Particular solutions in a notched heptagon

The vertices are A(5, 0), B(9, 2), C(10, 3), D(8, 3), E(8, 4), F(0, 2) and G(0, 1), anticlockwise. Enclose the lowest eigenvalues of the continuum −∇² with hard walls.

Bounds are rounded outwards (lower ones down, upper ones up), and the relative error ε is rounded up.

In polar coordinates about a corner, with θ = 0 on the next side and continuous across the polygon, write [ν] = J_ν(1.21r) sin νθ. If ν is a multiple of 180°/angle, this vanishes on both adjacent sides. The sum u of the terms below solves −∇²u = 1.21²u exactly, and is fitted to be small on the walls. Every fit starts from an accurate finite-element estimate of the level.

corner | angle | terms | r, θ at (5, 1.5) | value there
A | 142.13° | 1.83[1.266] − 0.35[2.533] + 0.64[3.799] | 1.500, 63.4° | 0.9090
B | 161.57° | 0.11[1.114] + 0.14[2.228] − 0.14[3.342] | 4.031, 142.1° | −0.0811
C | 45° | −0.55[4] | 5.220, 16.7° | −0.1567
D | 270° | 0.44[2/3] + 0.15[4/3] − 0.32[2] − 0.62[8/3] + 0.48[10/3] | 3.354, 116.6° | 0.2861
E | 75.96° | 0.09[2.370] | 3.905, 25.8° | 0.0218
F | 104.04° | −0.1[1.730] − 0.07[3.460] | 5.025, 84.3° | 0.0329
G | 101.31° | −0.34[1.777] − 0.27[3.553] | 5.025, 17.0° | −0.0095

side | u at its midpoint, corner by corner | proved bound on its size along the side
AB | −0.1296 + 0.1075 + 0.0279 − 0.0274 + 0.0366 = 0.0150 | 0.018
BC | 0.0054 + 0.0697 − 0.0321 + 0.0113 − 0.0393 = 0.0150 | 0.016
CD | 0.0100 + 0.0531 − 0.0165 + 0.0026 − 0.0469 = 0.0023 | 0.0069
DE | −0.0710 + 0.0802 + 0.0335 − 0.0043 − 0.0389 = −0.0005 | 0.0038
EF | 0.1847 − 0.0108 − 0.1578 − 0.0172 = −0.0011 | 0.0068
FG | −0.0131 − 0.0500 − 0.0645 + 0.1270 + 0.0029 = 0.0023 | 0.0068
GA | 0.0449 + 0.1402 − 0.1492 − 0.0151 − 0.0315 = −0.0107 | 0.015

On the disc of radius 1.3 about (5, 1.5), the angular mean of u is 1.003 J₀(1.21r), whose square integrates to 1.003²π×1.3²(J₀² + J₁²), with J₀ = 0.471 and J₁ = 0.567 at the rim. So ‖u‖ ≥ 1.70. Then ε = (wall maximum)√area/‖u‖ ≤ 0.018√21/1.70 ≤ 0.049, and Moler–Payne puts a level between 1.21²/(1 ± ε), in [1.39, 1.54]. It is λ₁, since finite elements prove λ₂ ≥ 2.27. Longer sums, with the wavenumber refitted, give:

terms | relative error ε | lower | upper | time
24 | 0.0060 | 1.459 | 1.478 | 0.3 s
32 | 0.0012 | 1.4663 | 1.4699 | 0.4 s
40 | 0.00025 | 1.46770 | 1.46845 | 0.5 s
48 | 0.00016 | 1.46784 | 1.46832 | 0.6 s

With one corner left out and all 40 terms placed at the others, ε is 0.18 without D (ν = 2/3), 0.060 without A (ν = 1.266), 0.0028 without B (ν = 1.114), 0.0018 without E (ν = 2.370), 0.00060 without F (ν = 1.730), 0.00030 without G (ν = 1.777) and 0.00023 without C (ν = 4).

Higher levels are enclosed in the same way, and numbered by finite-element bounds on their neighbours.

level | the one before ≤ | the next ≥ | ε, 48 terms | enclosure
2 | 1.47 | 3.20 | 0.00046 | 2.3021 to 2.3043
3 | 2.31 | 4.32 | 0.00063 | 3.2480 to 3.2521
4 | 3.26 | 4.93 | 0.0018 | 4.398 to 4.415